Blume–Emery–Griffiths model on the edge-decorated honeycomb lattice, with J₁, K₁, h and D

The infinite edge-decorated honeycomb lattice has sites (2,0), (0,2) of type A and (3,0), (1,1), (0,3) of type B, repeated with periods (2,2) and (−2,4), with metric R² = x² + xy + y². Each site has a spin S = 0 or ±1, and H = Σ J SᵢSⱼ + Σ K Sᵢ²Sⱼ² + Σ D Sᵢ² − Σ h Sᵢ, counting each pair once, with couplings labelled by symmetry class.

class | R² | example | pairs per site
1 | 1 | (2,0) to (1,1), A–B | 6/5

Bound the ground-state energy per site, E₀, for (J₁, K₁, h, D) = (−8, −8, 1, 2), (1, 1, 1, 1) and (5, 2, 2, 1).

With spatial averages M = ⟨S⟩, Q = ⟨S²⟩, C = ⟨SᵢSⱼ⟩ and X = ⟨Sᵢ²Sⱼ²⟩, the energy per site is E = (6/5)J₁C₁ + (6/5)K₁X₁ − (2/5)hM_A − (3/5)hM_B + (2/5)DQ_A + (3/5)DQ_B. An inequality that holds in every state of a small cluster can be averaged over all the cluster's symmetry images. That makes it a linear constraint on these moments in any configuration, periodic or not. Below, a, b, c, … are the values on a cluster's sites, in order, and brackets give the classes of their pairs. Each step adds a constraint that the last optimum violates, and minimizes E again. The steps were picked from a wider search, with the final certificate known.

For (−8, −8, 1, 2), E = −(2/5)M_A − (3/5)M_B + (4/5)Q_A + (6/5)Q_B − (48/5)C₁ − (48/5)X₁. Term by term, E ≥ −101/5 at the moments (M_A, M_B, Q_A, Q_B, C₁, X₁) = (1, 1, 0, 0, 1, 1).
On the site a (1,1) [type B], the integer N = a has ⟨N⟩ = M_B and ⟨N²⟩ = Q_B, so N(N−1) ≥ 0 gives L₁ = −M_B + Q_B ≥ 0. It was −1 at the last optimum; now linear programming gives E ≥ −98/5 at (1, 0, 0, 0, 1, 1).
On (2,0) [type A], (a)(a−1) ≥ 0 gives L₂ = −M_A + Q_A ≥ 0. It was −1; now E ≥ −96/5 at (0, 0, 0, 0, 1, 1).
On (2,0), (1,1) [types AB; in class 1], (a−b)(a−b−1) ≥ 0 gives L₃ = −M_A + M_B + Q_A + Q_B − 2C₁ ≥ 0. It was −2; now E ≥ −93/5 at (0, 1, 0, 1, 1, 1).
On the sites of L₃, (a−b)(a−b+1) ≥ 0 gives L₄ = M_A − M_B + Q_A + Q_B − 2C₁ ≥ 0. It was −2; now E ≥ −91/5 at (1, 1, 1, 1, 1, 1).
The certificate is E + 91/5 = (7/10)L₁ + (3/10)L₂ + (3/10)L₃ + (1/5)L₄ + (43/5)(1 − C₁) + (48/5)(1 − X₁), in which no term is negative. From above, a search of periodic cells suggests S = +1 everywhere. Per cell SᵢSⱼ sums to 6 over 6 pairs, which matches the optimum, so E₀ = −91/5.
Relative to the ordering energy (a uniformly random configuration’s energy minus this one’s), −44/15 + 91/5 = 229/15, the gap went 13%, 9.2%, 6.6%, 2.6%, 0, and dropping one constraint reopens it to 3.9% (L₃) or 2.6% (L₄). Dropping just L₁ or L₂ costs nothing. For general couplings the multipliers are (5h + D)/10 on L₁, (5h − D)/10 on L₂, (3D − 3h)/10 on L₃, (D − h)/5 on L₄, (5h − 6J₁ − 5D)/5 on (1 − C₁) and −6K₁/5 on (1 − X₁). Varying h alone, the proof holds for 2/5 ≤ h ≤ 2.

For (1, 1, 1, 1), E = −(2/5)M_A − (3/5)M_B + (2/5)Q_A + (3/5)Q_B + (6/5)C₁ + (6/5)X₁. With L₁ to L₄, E ≥ −6/5 at (1, 1, 1, 1, −1, 0).
On the sites of L₃, (a+b)(a+b−1) ≥ 0 gives L₅ = −M_A − M_B + Q_A + Q_B + 2C₁ ≥ 0. It was −2; now E ≥ −2/5 at (−1, 1, 1, 1, −1, 0).
On the sites of L₃, ab + a²b² ≥ 0 in all 3² states, so L₆ = C₁ + X₁ ≥ 0. It was −1; now E ≥ 0 at (1, 1, 1, 1, 0, 0).
The certificate is E = (1/5)L₁ + (2/5)L₅ + (2/5)L₆ + (4/5)X₁. Take S = 0 on type A and S = +1 on type B. Per cell SᵢSⱼ sums to 0 over 6 pairs, and the moments are (0, 1, 0, 1, 0, 0), so E₀ = 0.
Relative to the ordering energy, 6/5, the gap went 100%, 33%, 0, and dropping one constraint reopens it to 17% (L₁) or 33% (L₆). Dropping just L₅ costs nothing. In this structure (0,3), (1,1) and (1,4) and their periodic copies can each change at no cost, and no two share a term, so the residual entropy is at least (3/5) ln 2 per site.

For (5, 2, 2, 1), E = −(4/5)M_A − (6/5)M_B + (2/5)Q_A + (3/5)Q_B + 6C₁ + (12/5)X₁. With L₁ to L₆, E ≥ −3 at (−1, 1, 1, 1, −1, 1).
The certificate is E + 3 = (4/5)L₅ + (12/5)L₆ + (2/5)(1 − M_B) + (2/5)(1 − Q_A) + (1/5)(1 − Q_B) + 2(1 + C₁). Take S = −1 on type A and S = +1 on type B. Per cell SᵢSⱼ sums to −6 over 6 pairs, which matches the optimum, so E₀ = −3.
Relative to the ordering energy, 26/15 + 3 = 71/15, dropping one constraint reopens the gap to 34% (L₅) or 51% (L₆). For general couplings the multipliers are 2h/5 on L₅, 6K₁/5 on L₆, h/5 on (1 − M_B), (2h − 2D)/5 on (1 − Q_A), (2h − 3D)/5 on (1 − Q_B) and (6J₁ − 6K₁ − 4h)/5 on (1 + C₁). Varying h alone, the proof holds for 3/2 ≤ h ≤ 9/2.

The searches whose results were kept took 0.2 s.